Two-electron density-matrix bounds for HBF with B–F at 2.2 Å, (9e, 8o)

The model geometry is Cs, with these bond lengths in Å: B–F 1.30; B–H 1.22. Angle: H–B–F 121°. From there B–F is set to 2.2 Å, the pieces moving rigidly. H is the Coulomb Hamiltonian of 9 electrons in the 8 natural orbitals of a ²A′ CASSCF/cc-pVDZ solution, with 3 inner orbitals (3 a′) kept full. This finite model is defined by its integrals in double precision, and its lower bounds say nothing about the continuum.

Orbitals (Cs labels; main atomic weights; outer means beyond the valence shells):
1 (a′): F 2s
2 (a′): F 2p
3 (a″): F 2pπ
4 (a′): σ(B–F); F 2p 73%, B 2p 17%
5 (a′): on B; B 2p 56%, B 2s 34%
6 (a′): σ*(B–F); B 2p 58%, F 2p 17%, non-valence 17%
7 (a″), 8 (a′): outer F p

The determinant Φ with occupations |22221000⟩ and unpaired spins up lies at −124.5059 hartree. E is H's lowest doublet eigenvalue, in millihartree (mEh) from there, and −E will be called the correlation energy. How closely does each positivity condition bound E, and what does it forbid?

Energy bounds are rounded outwards (lower ones down, upper ones up). The gaps and percentages that follow come from the printed numbers, and are rounded down where marked ≥.

⟨H⟩ is linear in the one- and two-electron density matrices (the moments), so its minimum under conditions that every state obeys is a lower bound, here certified in interval arithmetic. The minimizing moments are called the optimum. With annihilators a, occupations n = a†a and their total N, ⟨B†B⟩ ≥ 0 for any linear combination B of monomials aa (D), a†a† (Q) or a†a (G). For aaa (T1) or a†aa (T2), the three-electron terms cancel in ⟨B†B + BB†⟩ ≥ 0. With S_z = S = 1/2, the sum rules are ⟨X(N↑ − 5)⟩ = ⟨X(N↓ − 4)⟩ = ⟨XS₊⟩ = 0 for X = 1 or a†a. They fix 10 ↑↑, 20 ↑↓ and 6 ↓↓ electron pairs, and 3, 12 and 6 hole pairs. The 1,596 distinct moments fill blocks of these sizes.
operators | A′ | A″
D, Q, ΔS_z = 0 | 40 | 24
D, Q, ΔS_z = ±1 | 16 | 12
G, ΔS_z = 0 | 80 | 48
G, ΔS_z = ±1 | 40 | 24
T1, ΔS_z = ±1/2 | 120 | 104
T1, ΔS_z = ±3/2 | 26 | 30
T2, ΔS_z = ±1/2 | 408 | 328
T2, ΔS_z = ±3/2 | 120 | 104

H couples Φ by V = 190 mEh to a function with occupations |22201200⟩ that lies Δ = 1156 above it, so those two alone reach about Δ/2 − √(V² + Δ²/4) = −30. Full CI (1,204 ²A′ functions) gives a state Ψ with the leading weights |22221000⟩ 0.949, |22201200⟩ 0.017, |22111110⟩ 0.0059, |22202100⟩ 0.0052, |21211101⟩ 0.0050, |21121011⟩ 0.0043 and occupations 1.999, 1.982, 1.982, 1.938, 1.005, 0.059, 0.018, 0.017. Ψ proves E ≤ −118.987 and is numerically exact, so a lower bound's gap to that is its own slack. Among cheaper upper bounds, CISD (148 functions) gives −113.0, CISDT (504 functions) gives −114.4 and CISDTQ (936 functions) gives −118.827, with excitations counted by orbital occupations.

In the ladder, Pauli caps each spin orbital at one electron. An eigenvalue is the least value of a condition's mean square over B with coefficients of norm 1, and the last column has those below −10⁻⁵ of the next two conditions, at each optimum.
conditions | E ≥ | gap | gap over −E | seconds | eigenvalues
D | −6339 | 6220.013 | 5227% | 2.3 | Q −2.5, G −9.7
D+Pauli | −4871 | 4752.013 | 3994% | 2.7 | Q −1.0, G −5.6
DQ | −738 | 619.013 | 520% | 3.0 | G −1.0, T1 −0.26
DG | −138.31 | 19.323 | 16% | 4.3 | Q −0.039, T1 −0.037
DQG | −123.84 | 4.853 | 4.1% | 5.1 | T1 −0.0020, T2 −0.0040
DQG+T1 | −122.01 | 3.023 | 2.5% | 9.4 | T2 −0.0019
DQG+T2 | −119.246 | 0.259 | 0.22% | 59 | T1 −0.00002
DQG+T1+T2 | −119.243 | 0.256 | 0.22% | 66 | –

D alone lets orbital 1 [F 2s] hold 4.32 electrons, and Pauli closes 24% of the D gap.

The D+Pauli optimum violates Q, for example on orbitals 1 [F 2s] and 5 [on B]. For B = a†₁↓a†₅↑, B†B = (1−n₁↓)(1−n₅↑) = 1 − n₁↓ − n₅↑ + n₁↓n₅↑ has the rounded mean 0.000 in Ψ, but −0.933 in that optimum. In all, Q closes 87% of the D+Pauli gap. Imposing this inequality alone gives E ≥ −4832, or 0.9% of the gain from Q. All of Q on these 2 orbitals gives E ≥ −4497, or 9.0% of that gain.

The DQ optimum violates G, for example on orbitals 6 [σ*(B–F)] and 7 [outer F p]. For B = a†₆↑a₇↓, B†B = (1−n₆↑)n₇↓ = n₇↓ − n₆↑n₇↓ has the mean 0.006 in Ψ, but −0.072 in that optimum. In all, G closes 99.2% of the DQ gap. Imposing this inequality alone gives E ≥ −734, or 0.7% of the gain from G. All of G on these 2 orbitals gives E ≥ −733, or 0.8% of that gain.

The DG optimum violates Q, for example on orbitals 2 [F 2p] and 3 [F 2pπ]. Take B₁ = a†₂↑a†₂↓ and B₂ = a†₃↑a†₃↓.
rounded mean of | Ψ | DG
B₁†B₁ = (1−n₂↑)(1−n₂↓) = 1 − n₂↑ − n₂↓ + n₂↑n₂↓ | 0.003 | 0.000
B₂†B₂ = (1−n₃↑)(1−n₃↓) = 1 − n₃↑ − n₃↓ + n₃↑n₃↓ | 0.003 | −0.001
B₁†B₂ = a₂↓a₂↑a†₃↑a†₃↓ = a†₃↑a†₃↓a₂↓a₂↑ | 0.001 | −0.006
The last column's −0.001 for B₂ is already impossible, and the cross term makes it worse. For B = B₁ + B₂, ⟨B†B⟩ = 0.000 − 0.001 − 2×0.006 = −0.013, against 0.008 in Ψ. In all, Q closes 75% of the DG gap. Imposing this 2×2 block alone gives E ≥ −137.55, or 5.3% of the gain from Q. All of Q on these 2 orbitals gives E ≥ −137.55, or 5.3% of that gain.

The DQG optimum violates T1, for example on orbitals 4 [σ(B–F)], 5 [on B] and 6 [σ*(B–F)]. For B = a₆↓a₅↓a₄↓ (braces are anticommutators), {B†, B} = n₄↓n₅↓n₆↓ + (1−n₄↓)(1−n₅↓)(1−n₆↓) = 1 − n₄↓ − n₅↓ − n₆↓ + n₄↓n₅↓ + n₄↓n₆↓ + n₅↓n₆↓ has the mean 0.0003 in Ψ, but −0.0006 in that optimum. In all, T1 closes 38% of the DQG gap. Imposing this inequality alone gives E ≥ −123.80, or 2.2% of the gain from T1. All of T1 on these 3 orbitals gives E ≥ −123.75, or 4.9% of that gain.

The DQG optimum violates T2, for example on orbitals 2 [F 2p], 6 [σ*(B–F)] and 8 [outer F p]. For B = a†₆↓a₈↑a₂↑, {B†, B} = n₂↑(1−n₆↓)n₈↑ + (1−n₂↑)n₆↓(1−n₈↑) = n₆↓ − n₂↑n₆↓ + n₂↑n₈↑ − n₆↓n₈↑ has the mean 0.0006 in Ψ, but −0.0006 in that optimum. In all, T2 closes 95% of the DQG gap. Imposing this inequality alone gains next to nothing. All of T2 on these 3 orbitals gains next to nothing.

The DQG+T1 optimum violates T2, for example on orbitals 1 [F 2s] and 5 [on B]. For B = a†₁↑a₅↓a₁↓, {B†, B} = (1−n₁↑)n₁↓n₅↓ + n₁↑(1−n₁↓)(1−n₅↓) = n₁↑ − n₁↑n₁↓ − n₁↑n₅↓ + n₁↓n₅↓ has the mean 0.00005 in Ψ, but −0.00008 in that optimum. In all, T2 closes 92% of the DQG+T1 gap. Imposing this inequality alone gains next to nothing. All of T2 on these 2 orbitals gains next to nothing.

The optima's moments, here and above, are uncertified. In this selection, n with no arrow counts both spins, and S is an orbital's spin.
rounded mean of | Ψ | DQG+T1+T2 | DQG+T1 | DQG | DQ
n₁ | 1.999 | 1.999 | 1.999 | 1.998 | 1.954
n₂ | 1.982 | 1.982 | 1.980 | 1.979 | 1.675
n₃ | 1.982 | 1.981 | 1.979 | 1.979 | 1.680
n₄ | 1.938 | 1.938 | 1.935 | 1.933 | 1.726
n₅ | 1.005 | 1.005 | 1.007 | 1.008 | 1.211
n₆ | 0.059 | 0.059 | 0.063 | 0.066 | 0.389
n₇ | 0.018 | 0.019 | 0.019 | 0.019 | 0.184
n₈ | 0.017 | 0.017 | 0.017 | 0.018 | 0.182
a†₆↑a†₆↓a₄↓a₄↑ | −0.129 | −0.129 | −0.132 | −0.134 | −0.251
a†₇↑a†₇↓a₃↓a₃↑ | −0.054 | −0.054 | −0.056 | −0.056 | −0.229
a†₈↑a†₈↓a₂↓a₂↑ | −0.050 | −0.051 | −0.053 | −0.055 | −0.190
S₃·S₇ | −0.008 | −0.008 | −0.009 | −0.009 | −0.002
S₄·S₆ | −0.008 | −0.008 | −0.008 | −0.007 | 0.017

So −119.243 ≤ E ≤ −118.987. CISD provably holds at least 113.0/123.84 ≥ 91.2% of the correlation energy by DQG, and 113.0/119.243 ≥ 94.7% by DQG+T1+T2.